Second-order bounds on the double occupancy of H in HSO

HSO lies in the yz plane, with z pointing from S to O and H on the +y side. It has S–H = 1.39 Å, S–O = 1.53 Å and ∠HSO = 104°. Ĥ is the Coulomb Hamiltonian of 13 electrons (12 more are frozen) in 9 orbitals: 6a′² 7a′² 8a′² 9a′² 2a″² 10a′² 3a″¹ of Hartree–Fock (ROHF) in cc-pVDZ, and the 2 virtual combinations closest to the STO-3G space. Its rounded integrals define a finite-basis problem, not the continuum one. Energies are in Eh, with totals counted from E(ROHF) = −472.908 Eh. The spin-averaged Fock levels are 6a′ −1.386 (74% on O), 7a′ −0.923 (60% on S), 8a′ −0.656 (52% on O), 9a′ −0.595 (67% on O), 2a″ −0.506 (78% on S), 10a′ −0.457 (41% on O), 3a″ −0.193 (78% on O), 11a′ 0.361 (52% on S) and 12a′ 0.419 (61% on S). Percentages are uncertified weights of orbitals on atoms and, below, of vectors in excitations i → a of the ROHF determinant (only the largest are listed).

ψ is the lowest of 910 ²A″ states (in Cs), and A is the double occupancy of H, n↑n↓ in its atomic 1s orbital. Operators are projected on these states. Atomic orbitals are the valence STO-3G functions, projected on the active orbitals and Löwdin-orthogonalized. Enclose ⟨A⟩ in ψ with a width quadratic in the error of the trial states φ: configuration interaction truncated by excitation rank. A sharp floor under the second level may be used. Bounds are rounded outwards. Widths are taken from the printed bounds; other table entries, intermediate steps and diagnostics use unrounded values.

As exceptions, shares of the width and ratios quoted in the text come from the printed numbers. The bound s on the sine of φ's angle to ψ is rounded up.

On the ²A″ states, verified factorizations give A₋ = 0 ≤ A ≤ A₊ = 1. The second ²A″ level (84% 2a″ → 3a″), rounded down, is β = 0.140. A verified Cholesky factorization of Ĥ − β plus a rank-one term proves that only ψ lies below it (this step needs the whole matrix, and is not timed below). Let E and a be the means in φ, r = (Ĥ − E)φ, σ = ‖r‖ and f = (A − a)φ. By Temple and Eckart, the sine of φ's angle to ψ is at most s = σ/√(σ² + (β − E)²).

For x ⊥ φ, subtracting [Ĥ, |x⟩⟨φ| − |φ⟩⟨x|] from A leaves ⟨A⟩ unchanged since ψ is an eigenstate (the hypervirial theorem). In φ, the mean becomes a′ = a − 2⟨r, x⟩ and the spread ρ = ‖f − Kx‖, where K is Ĥ − E projected off φ. Splitting ψ along and across φ then puts ⟨A⟩ between a′ ∓ 2sρ + s²(A∓ − a′ ∓ 2σ‖x‖), and solving Kx ≈ f removes the term linear in s.

CISDTQ has E = −0.0643 and σ = 0.008995, so s = 0.008995/√(0.008995² + 0.2043²) ≈ 0.0440. It has a = 0.22115, ‖f‖ = 0.4150 and ⟨r, f⟩ = 4.67×10⁻⁵. On f, K has mean 0.96116 and root mean square 1.0242, so the best multiple is x = (0.96116/1.0242²) f = 0.916 f, with ρ = 0.4150×√(1 − (0.96116/1.0242)²) ≈ 0.143. With x minimizing ρ among m vectors f, Kf, …:
m | ms | ρ | ‖x‖ | a′ | 2sρ | lower | upper
0 | – | 0.415 | 0 | 0.22115 | 0.0365 | 0.184 | 0.260
1 | 2 | 0.143 | 0.380 | 0.22107 | 0.0126 | 0.208 | 0.236
2 | 6 | 0.0494 | 0.479 | 0.22107 | 0.00435 | 0.216 | 0.227
4 | 11 | 0.0192 | 0.502 | 0.22106 | 0.00169 | 0.2189 | 0.2243
8 | 16 | 0.00356 | 0.511 | 0.22106 | 0.000313 | 0.2203 | 0.2230
16 | 22 | 0.000164 | 0.512 | 0.22107 | 1.44×10⁻⁵ | 0.2206 | 0.2227

At m = 16 the bounds are 0.22107 − 1.44×10⁻⁵ − 0.00194×(0.221 + 0.0092) and 0.22107 + 1.44×10⁻⁵ + 0.00194×(0.779 + 0.0092). The two terms in ρ are then 1.4% of the width, against 96% at m = 0. The last x is 41% 10a′ → 11a′, 17% 8a′ → 11a′ and 13% 7a′ → 11a′, and its largest contributions to a′ − a are −2.0×10⁻⁵ (9a′² 2a″ 10a′² → 3a″ 11a′² 12a′²), −1.5×10⁻⁵ (8a′² 9a′ 2a″ 10a′ → 3a″ 11a′² 12a′²) and −6.8×10⁻⁶ (6a′ 9a′ 2a″ 10a′² → 3a″ 11a′² 12a′²).

Diagonalization gives 0.2211, from which these errors are counted. Each row uses the first m within 15% of its best width (before clipping to A's range), and the last column divides its width by 0.0448, the distance from ROHF's 0.2659 to the uncertified true 0.2211 (A₋ or A₊ marks a bound no better than that):
φ | dimension | σ | s | error of a | of the last a′ | width at m = 0 | m used | lower | upper | relative width
ROHF | 1 | 0.300 | 0.907 | 0.045 | −0.0024 | 1.0 | 4 | A₋ | A₊ | 22
CIS | 22 | 0.297 | 0.903 | 0.045 | −0.0025 | 1.0 | 4 | A₋ | A₊ | 22
CISD | 160 | 0.0759 | 0.353 | 0.0044 | 9.4×10⁻⁵ | 0.62 | 8 | 0.18 | 0.34 | 3.6
CISDT | 490 | 0.0595 | 0.282 | 0.0025 | −3.8×10⁻⁵ | 0.52 | 8 | 0.196 | 0.290 | 2.1
CISDTQ | 815 | 0.00899 | 0.0440 | 8.3×10⁻⁵ | −2.5×10⁻⁶ | 0.076 | 16 | 0.2206 | 0.2227 | 0.047

From CIS to CISDTQ, s falls 21-fold, the plain width 13-fold and the corrected one 480-fold. The ROHF value, 0.26591, is first excluded by CISDTQ, and that proves that correlation in this space lowers ⟨A⟩ by 0.0432 to 0.0454.

Changing ∠HSO from 104°, with new orbitals, CISDTQ gives:
∠HSO | ROHF | range | s | m | ρ | a′ | lower | upper
90° | 0.257 | [0, 1] | 0.036 | 16 | 0.00013 | 0.2076 | 0.2073 | 0.2087
120° | 0.267 | [0, 1] | 0.055 | 16 | 0.00034 | 0.2254 | 0.2246 | 0.2278
140° | 0.259 | [0, 1] | 0.070 | 16 | 0.00073 | 0.2181 | 0.2168 | 0.2221
160° | 0.231 | [0, 1] | 0.11 | 16 | 0.0011 | 0.191 | 0.188 | 0.200

So ⟨A⟩ is higher at 120° than at any other value shown.